Weighted clusters for the spin-1/2 Heisenberg model on the J₁–J₂–J₃ triangular lattice, J = (1, 1, 0.6)

Spins 1/2 sit on the infinite J₁–J₂–J₃ triangular lattice. Its 2D cell has one site (A), and A(1,0) is A shifted by (1,0) cells. Each cell's nine bonds form three symmetry classes:
class 1, J₁ = 1: A–A(1,0), A–A(0,1), A–A(1,−1) (first neighbours, making a connected net)
class 2, J₂ = 1: A–A(1,1), A–A(2,−1), A–A(1,−2) (second neighbours, making separate nets)
class 3, J₃ = 0.6: A–A(2,0), A–A(0,2), A–A(2,−2) (third neighbours, making separate nets)
H = Σ J Sᵢ·Sⱼ counts each bond once, with ħ = 1. Bound the ground-state energy per site, e.

Bounds are rounded outwards (lower ones down, upper ones up), and a tiny safety margin can shift even round values. Gaps and percentages come from the printed numbers.

Let c₁, c₂, c₃ be the means of ⟨S·S⟩ over each class. Then e = 3c₁ + 3c₂ + 1.8 c₃. Adding angular momenta shows 3c₃ ≥ −3/4 on a triangle (A, A(2,0), A(0,2)) and 4c₁ + 4c₂ + 2c₃ ≥ −3/2 on a 5-site simplex (A, A(0,1), A(2,0), A(1,1), A(1,−1)). Multiplying by 0.1 and 0.75 and summing gives e ≥ −1.2000.

Any state bounds e from above. These repeat a unit along the given cell vectors, perhaps with commuting or disjoint gates on top, so that interval arithmetic can evaluate them on the infinite lattice.
optimized unit | repeated by | e ≤
13 unentangled spins | (5,−3) (1,2) | −0.4042
eleven spins with 99 commuting gates exp(−iθSᶻSᶻ), one a bond, in local axes | (5,−6) (1,1) | −0.5550
one 16-site cluster | (4,−4) (2,2) | −0.5311
one 16-site cluster joined by four 4-site gates | (4,−4) (2,2) | −0.5681

For Anderson's cluster bound, spread one cell's total couplings, 3 for c₁, 3 for c₂ and 1.8 for c₃, over the matching terms in a cluster, to make an operator W. Averaged over its symmetry copies, ⟨W⟩ = e in the ground state, so e ≥ λ for its lowest eigenvalue λ. The weights can be tuned, and other terms added with weights that cancel over equivalent places, since neither changes that average. These are six of 50 clusters tried with tuned weights, each the best trade-off of bound and simplicity in its size range, except IV, picked as a weaker contrast:
I, a 5-site simplex: A, A(0,1), A(2,0), A(1,1), A(1,−1)
II, a 5-site simplex with three of its 31 neighbours: A, A(0,1), A(2,0), A(1,1), A(1,−1), A(2,−1), A(−1,1), A(0,2)
III, a 5-site simplex with six of its 28 neighbours: A, A(1,0), A(−1,0), A(0,−1), A(1,−1), A(1,−2), A(−1,2), A(0,−2), A(2,−2), A(−1,−1), A(2,−1)
IV, a 6-site simplex with six of its 31 neighbours: A, A(0,1), A(2,0), A(1,1), A(1,−1), A(2,−1), A(0,−1), A(−1,1), A(0,2), A(2,1), A(3,−1), A(2,−2)
V, A with twelve of its 18 neighbours: A, A(−1,0), A(0,−1), A(−1,1), A(1,0), A(0,1), A(1,−1), A(−1,−1), A(−2,1), A(1,−2), A(−1,2), A(0,−2), A(−2,2)
VI, a 5-site simplex with ten of its 30 neighbours: A, A(1,0), A(−1,0), A(0,1), A(0,−1), A(1,−1), A(−1,1), A(1,1), A(−1,−1), A(2,−2), A(−2,2), A(2,−1), A(−2,1), A(1,−2), A(−1,2)

The table has certified lower bounds on e, with the number of free weights in brackets. The gap is from a row's best bound to the best trial state's energy, relative to that energy's magnitude, 0.5681.
cluster | sites | bonds by class | equal weights | tuned weights | added pair terms | added four-site terms | gap | seconds
I | 5 | 4+4+2 | −1.3501 | −1.3501 (3) | none free | −1.3501 (4) | 138% | <0.1
II | 8 | 10+7+7 | −1.2867 | −1.0915 (11) | −1.0846 (12) | −1.0575 (72) | 86% | 0.3
III | 11 | 19+12+10 | −1.1521 | −0.9429 (20) | −0.9366 (24) | not run | 65% | 0.7
IV | 12 | 18+12+15 | −1.2576 | −1.0480 (3) | none free | −1.0363 (16) | 82% | 0.9
V | 13 | 26+17+13 | −1.0353 | −0.8678 (28) | −0.8617 (36) | not run | 52% | 4
VI | 15 | 30+22+17 | −0.9908 | −0.8201 (19) | −0.8195 (26) | not run | 44% | 16
On VI, tuned weights close 40% of the gap from −0.9908 and added pair terms 0.14%. The 11 sites of III beat the 12 of IV by 0.0997.

Number the sites of IV from 1 to 12. Each row's terms share its weight evenly.
for | terms | equal weight | mean in a ground state of that W | tuned weight
c₁ | 1–2, 1–5, 2–4, 3–4, 3–6, 5–6 | 1 | −0.246 | 1.911
c₁ | 1–7, 1–8, 2–8, 2–9, 3–10, 3–11, 4–9, 4–10, 5–7, 5–12, 6–11, 6–12 | 2 | 0.002 | 1.089
c₂ | 1–4, 1–6, 2–3, 2–5, 3–5, 4–6 | 1.5 | −0.243 | 2.829
c₂ | 7–8, 7–12, 8–9, 9–10, 10–11, 11–12 | 1.5 | −0.457 | 0.171
c₃ | 1–3, 2–6, 4–5 | 0.36 | 0.242 | 0.916
c₃ | 1–9, 1–12, 2–7, 2–10, 3–9, 3–12, 4–8, 4–11, 5–8, 5–11, 6–7, 6–10 | 1.44 | −0.036 | 0.884
Equal weights let c₁ be −0.246 on 1–2 but 0.002 on the equivalent 1–7. Tuning gives these two terms the weights 0.32 and 0.091, and both means become −0.089 in a mixture of the tuned W's lowest states. For total Sᶻ = 0, 1, 2, 3, 4, W's lowest levels are −1.0481, −1.0321, −1.0018, −0.9228, −0.4336, and no other sector goes below the least of them. With these rounded weights, interval Cholesky factorization proves W ≥ −1.0482, so e ≥ −1.0482. The table's −1.0480 comes from a separate certificate, with the weights tuned to seven decimals.

The best lower bound is the table's entry for VI with added pair terms, whose certificate isn't printed. So −0.8195 ≤ e ≤ −0.5681, which is 0.1639 to 0.4153 below the unentangled state's −0.4042.
uncertified mean | optimum of cluster VI | best trial state | difference × coefficient in e
c₁ | −0.0010 | −0.0284 | −0.0822
c₂ | −0.1656 | −0.1174 | 0.1446
c₃ | −0.1775 | −0.0725 | 0.1890
The last column adds up to 0.2514, which is cluster VI's gap.

Retuning cluster V, without added terms, at other values of J₃ gives these bounds, beside its uncertified means:
J₃ | e ≥ | c₁ | c₂ | c₃
0 | −0.8869 | −0.09 | −0.20 | 0.17
0.2 | −0.8170 | −0.06 | −0.23 | 0.06
0.4 | −0.8070 | −0.03 | −0.22 | −0.04
0.8 | −0.9686 | 0.001 | −0.17 | −0.19
1 | −1.0896 | 0.01 | −0.16 | −0.21
1.4 | −1.3551 | 0.01 | −0.14 | −0.23
Used as a trial state at another J₃, the original ground state has energy e + (3c₃)(J₃ − 0.6), which can't be below that row's bound. Since e ≤ −0.5681, J₃ = 1.4 gives c₃ ≥ (−1.3551 + 0.5681)/2.4 ≥ −0.328 and J₃ = 0 gives c₃ ≤ (−0.8869 + 0.5681)/(−1.8) ≤ 0.178.